Two electrons in a double well, in one dimension

Two electrons (ħ = m = 1) move in the continuum on the whole line, in the potential v(x) = −4/cosh²(x + 1.5) − 4/cosh²(x − 1.5). They have the softened Coulomb repulsion w(r) = 0.5/√(r² + 0.0625). E is the lowest singlet, and E′ the lowest triplet.

Bounds, including those on v and orbital energies, are rounded outwards (lower ones down, upper ones up). Tabulated gaps come from the printed numbers.

Cutting the line at ±5 with Neumann conditions can only lower E, and v ≥ −0.015 outside. With one or two electrons out there, their repulsion dropped and the rest bounded as below, the energy is at least −2.926 − 0.015 = −2.941 or −2 × 0.015 = −0.030. So a lower bound for |x| < 5 holds on the whole line, up to −2.941.

Inside the cuts, orbitals 1 to 3 have energies of at least −2.926, −2.842, −1.296. Dropping w gives E ≥ −2 × 2.926 = −5.852.

A preliminary trial state gives E ≤ −5.59. Bazley's inequality w ≥ P[P(w + c)⁻¹P]⁻¹P − c holds for any projection P and shift c > 0. If P keeps the orbital products with energy under the cutoff −5.59 + c, all others stay at or above −5.59, and a finite matrix gives the bound. For the orbitals (1,1) alone, ⟨w⟩ ≈ 0.599 would become 1/0.3997 − 2 ≈ 0.502 at c = 2. The cutoff −3.59 keeps seven singlets and gives −5.593. The best trial state's main configurations in the first eight orbitals have these uncertified weights.
orbitals | energy | in that matrix's lowest state | in the best trial state
(1,1) | −2 × 2.926 = −5.852 | 0.6133 | 0.6087
(2,2) | −2 × 2.842 = −5.684 | 0.3853 | 0.3897
(1,3) | −2.926 − 1.296 = −4.222 | 0.0014 | 0.0015
all others | – | under 0.0005 | 0.0001

Rayleigh–Ritz with walls at ±5 gives upper bounds, and gaps are relative to w's effect, 0.260.
c | cutoff | Neumann states | lower | upper | gap | time
2 | −3.59 | 7 | −5.5926 | −5.5914 | 0.46% | 50 ms
5 | −0.59 | 25 | −5.59215 | −5.59195 | 0.077% | 50 ms
10 | 4.41 | 71 | −5.592084 | −5.592021 | 0.024% | 60 ms
30 | 24.41 | 241 | −5.592066 | −5.592047 | 0.0073% | 0.14 s
So −5.592066 ≤ E ≤ −5.592047. Even without w, the enclosures of the orbital energies would leave a gap of 8.9×10⁻⁶. Removing one electron leaves one electron in [−2.92568, −2.92567], costing 2.666367 to 2.666396.

The same method encloses the other state.
state | bound without w (inside the cuts) | main orbitals and weight | lower | upper | minus E
lowest triplet | −5.768 | (1,2), over 99% | −5.583942 | −5.583927 | [0.008105, 0.008139]

Other repulsions give:
w | E | E′ − E
0.05/√(r² + 0.0625) | [−5.80142, −5.80140] | [0.05254, 0.05259]
0.125/√(r² + 0.0625) | [−5.75156, −5.75154] | [0.03041, 0.03045]
0.25/√(r² + 0.0625) | [−5.69195, −5.69192] | [0.01677, 0.01683]
0.75/√(r² + 0.0625) | [−5.49856, −5.49853] | [0.00485, 0.00490]